Symmetry sectors of the t–J model on a pentagon

The bonds ⟨ij⟩ are 1–2, 1–5, 2–3, 3–4, 4–5. N electrons, at most one to a site, hop with amplitude −t and interact by Σ J(Sᵢ·Sⱼ − nᵢnⱼ/4). Enclose the lowest eigenvalue E₀, and find its symmetry, for
  N = 2; t = −1; J = 1

Bounds are rounded outwards (lower ones down, upper ones up), and the distance from E₀ to the levels of any other sector is rounded down.

Label an empty site 0, and order the creation operators by site, ↑ before ↓. A symmetry relabels them, and reordering gives a sign. Take Sᶻ = 0, which every multiplet has. Split the 20 states by their signs under the site swap (1 2)(3 5) and ↑ ↔ ↓. In a sector, the amplitudes of a few configurations fix the rest, and each row below gives Hψ at one of them.

Sector (+ +), on ↑0↓00, ↑00↓0, ↑000↓, 00↑↓0: [[0, 1, 1, 0], [1, 1, 1, 1], [1, 1, 0, 0], [0, 1, 0, 0]]. Each diagonal entry, less the sizes of the rest of its row, gives the start of a Gershgorin disc: −2, −2, −2, −1. So no level is below −2.

Sector (+ −), on ↑↓000, ↑0↓00, ↑00↓0, ↑000↓, 00↑↓0, 00↑0↓: [[−1, 2, 0, 0, 0, 0], [1, 0, 1, 1, 0, 1], [0, 1, 1, 1, 1, 0], [0, 1, 1, −1, 0, 0], [0, 0, 1, 0, −1, 1], [0, 2, 0, 0, 2, 0]]. Its characteristic polynomial is x⁶ + 2x⁵ − 10x⁴ − 20x³ + 10x² + 17x − 6 = (x − 3)(x + 2)(x⁴ + 3x³ − x² − 3x + 1). At x = −2.96 − u, x⁴ + 3x³ − x² − 3x + 1 is u⁴ + 8.84u³ + 24.9296u² + 21.96…u + 0.0810…, which has no zero for u ≥ 0, and at x = −2.95 it has the other sign, about −0.14. The factor x + 2 vanishes at −2 and x − 3 vanishes at 3. So the lowest root lies between −2.96 and −2.95.

Sector (− +), on ↑↓000, ↑0↓00, ↑00↓0, ↑000↓, 00↑↓0, 00↑0↓: [[0, 2, 0, 0, 0, 0], [1, 0, 1, −1, 0, −1], [0, 1, −1, 1, −1, 0], [0, −1, 1, 0, 0, 0], [0, 0, −1, 0, 0, 1], [0, −2, 0, 0, 2, 0]]. Its polynomial is x⁶ + x⁵ − 10x⁴ − 5x³ + 15x² + 6x − 4 = (x + 1)²(x² + 2x − 4)(x² − 3x + 1). The factor x² + 2x − 4 first vanishes at −1 − √5 ≈ −3.24 and x² − 3x + 1 first vanishes at 3/2 − √5/2 ≈ 0.38. The lowest root is −1 − √5 ≈ −3.2361.

Sector (− −), on ↑0↓00, ↑00↓0, ↑000↓, 00↑↓0: [[0, 1, −1, 0], [1, −1, 1, −1], [−1, 1, −1, 0], [0, −1, 0, −1]]. Its polynomial is x⁴ + 3x³ − x² − 3x + 1. At x = −2.96 − u, it is u⁴ + 8.84u³ + 24.9296u² + 21.96…u + 0.0810…, and at x = −2.95 it is about −0.14. So the lowest root lies between −2.96 and −2.95.

So E₀ = −1 − √5 ≈ −3.2361, in sector (− +). Every level of the other sectors is at least 0.27 higher. Under ↑ ↔ ↓, total spin S has the sign (−1)^(N/2 − S), and only S = 0 and 1 occur. The spin is 1.